Is Seidl's plan optimal for three electrons with a softened Coulomb repulsion?

On a continuous line, the unit cells from x = 0 to 8 have constant densities ρ = A 0.35, B 0.55, C 0.45, D 0.2, E 0.15, F 0.4, G 0.55, H 0.35. Pairs at distance d repel with w = 1/√(d² + 12.25). V is the least mean repulsion of any plan, a joint distribution of the 3 positions with density ρ.

Bounds on V are rounded outwards (lower ones down, upper ones up), and percentages come from the printed numbers. Numbers after “at least” are rounded down, and those after “within” up, as is the constant κ.

With ∫xρ = 11.9 and ∫x²ρ = 64.90, the mean d² of a pair is at most (64.90 − 141.61/3) ≈ 17.7, which would need a fixed centre of mass. As w is falling and convex in d², V ≥ 0.548.

The running totals of ρ are 0.35, 0.9, 1.35, 1.55, 1.7, 2.1, 2.65, 3. Seidl's plan puts particles where they reach t, t + 1 and t + 2, for t uniform in (0, 1), moving linearly through
t | positions | repulsion, at the unrounded positions
0 | 0, 2.22, 5.75 | 0.591
0.1 | 0.29, 2.44, 6 | 0.593
0.35 | 1, 3, 6.45 | 0.606
0.55 | 1.36, 4, 6.82 | 0.605
0.65 | 1.55, 4.67, 7 | 0.605
0.7 | 1.64, 5, 7.14 | 0.603
0.9 | 2, 5.5, 7.71 | 0.593
1 | 2.22, 5.75, 8 | 0.590
Integrating over t gives V ≤ 0.5994629. The plan would be optimal if w were convex in d, but w is concave below d ≈ 2.47. The tangent at d = 4.46 stays under w down to 0, and using it on that stretch makes w convex and gives V ≥ 0.5865246. The two differ because neighbours come within 2.00.

A plan on cell centres becomes a continuous one, with the same distances, when all particles slide together across their cells. This one gives V ≤ 0.6000:
probability | cells | d | repulsion, rounded
0.05 | ACG | 2, 6, 4 | 0.24807 + 0.14396 + 0.18814 = 0.58017
0.2 | ADG | 3, 6, 3 | 0.21693 + 0.14396 + 0.21693 = 0.57782
0.1 | AFF | 5, 5, 0 | 0.16385 + 0.16385 + 0.28571 = 0.61341
0.2 | BCG | 1, 5, 4 | 0.27472 + 0.16385 + 0.18814 = 0.62671
0.15 | BEH | 3, 6, 3 | 0.21693 + 0.14396 + 0.21693 = 0.57782
0.1 | BFG | 4, 5, 1 | 0.18814 + 0.16385 + 0.27472 = 0.62671
0.1 | BFH | 4, 6, 2 | 0.18814 + 0.14396 + 0.24807 = 0.58017
0.1 | CCH | 0, 5, 5 | 0.28571 + 0.16385 + 0.16385 = 0.61341

For a lower bound, take any plan and round each coordinate up or down at random, independently and without bias, to a mesh of spacing h. That adds a variance of h²/6 on average, so if w″ ≤ κ the repulsion rises by at most κh²/6 for each pair, or κh²/2 in all. Here w″ peaks at d² = 18.375, and κ = 0.00473 suffices. Whatever the plan, each cell's weight goes equally to its ends, giving node occupations m. So for any potential u on the nodes, the rounded plan costs at least the mesh bound, Σmu + min(repulsion − Σu), minimized over all their configurations. For h = 1, with an optimal u rounded:
x = 0, 1, 2, 3, 4, 5, 6, 7, 8: m = 0.175, 0.45, 0.5, 0.325, 0.175, 0.275, 0.475, 0.45, 0.175; u = 0, 0.0509, 0.0975, 0.1108, 0.1084, 0.1087, 0.0954, 0.0468, 0
Rounded down, Σmu is 0.22290 and the minimum is 0.37160, with particles at 2, 2 and 6.

Finer meshes, with upper bounds from sliding plans across cells of side h (the best of which stands for V in gap/V), give
h | nodes | mesh bound | κh²/2, rounded up | V ≥ | V ≤ | gap/V | time
1 | 9 | 0.5945 | 0.0024 | 0.5921 | 0.6000 | 1.3% | 0.02 s
1/2 | 17 | 0.59548 | 0.00060 | 0.59488 | 0.59711 | 0.37% | 0.01 s
1/4 | 33 | 0.59613 | 0.00015 | 0.59598 | 0.59645 | 0.079% | 0.03 s
1/8 | 65 | 0.596243 | 0.000037 | 0.596206 | 0.596323 | 0.020% | 0.07 s
1/16 | 129 | 0.596263 | 0.000010 | 0.596253 | 0.596290 | 0.0062% | 0.3 s
1/32 | 257 | 0.5962725 | 0.0000024 | 0.5962701 | 0.5962787 | 0.0014% | 2 s

In the finest mesh plan, particles can coincide, and the centre of mass has variance 0.29, against 0.64 in Seidl's. A particle's mean distance to its nearest neighbour, by its cell, is (uncertified)
cell | A | B | C | D | E | F | G | H
Seidl's plan | 2.11 | 2.91 | 2.42 | 2.32 | 2.45 | 2.53 | 3.20 | 2.20
mesh plan | 2.81 | 3.06 | 1.04 | 2.86 | 2.91 | 1.03 | 3.28 | 3.02

The best of these bounds are 0.5962701 ≤ V ≤ 0.5962787, so Seidl's plan is too high by at least 0.53%. Changing the range in w = 1/√(d² + s), and taking the better of the mesh h = 1/16 and the bounds from Seidl's plan:
s | V ≥ | V ≤ | Seidl's plan | which is
1 | 0.8746 | 0.8747 | 0.8747 | optimal, as the tangent at d = 1.28 leaves w unchanged at all its distances
4 | 0.760063 | 0.760118 | 0.760118 | within 0.0073%, but not proved optimal
30.25 | 0.4463 | 0.4464 | 0.4515 | too high by at least 1.1%
110.25 | 0.26625 | 0.26627 | 0.26799 | too high by at least 0.64%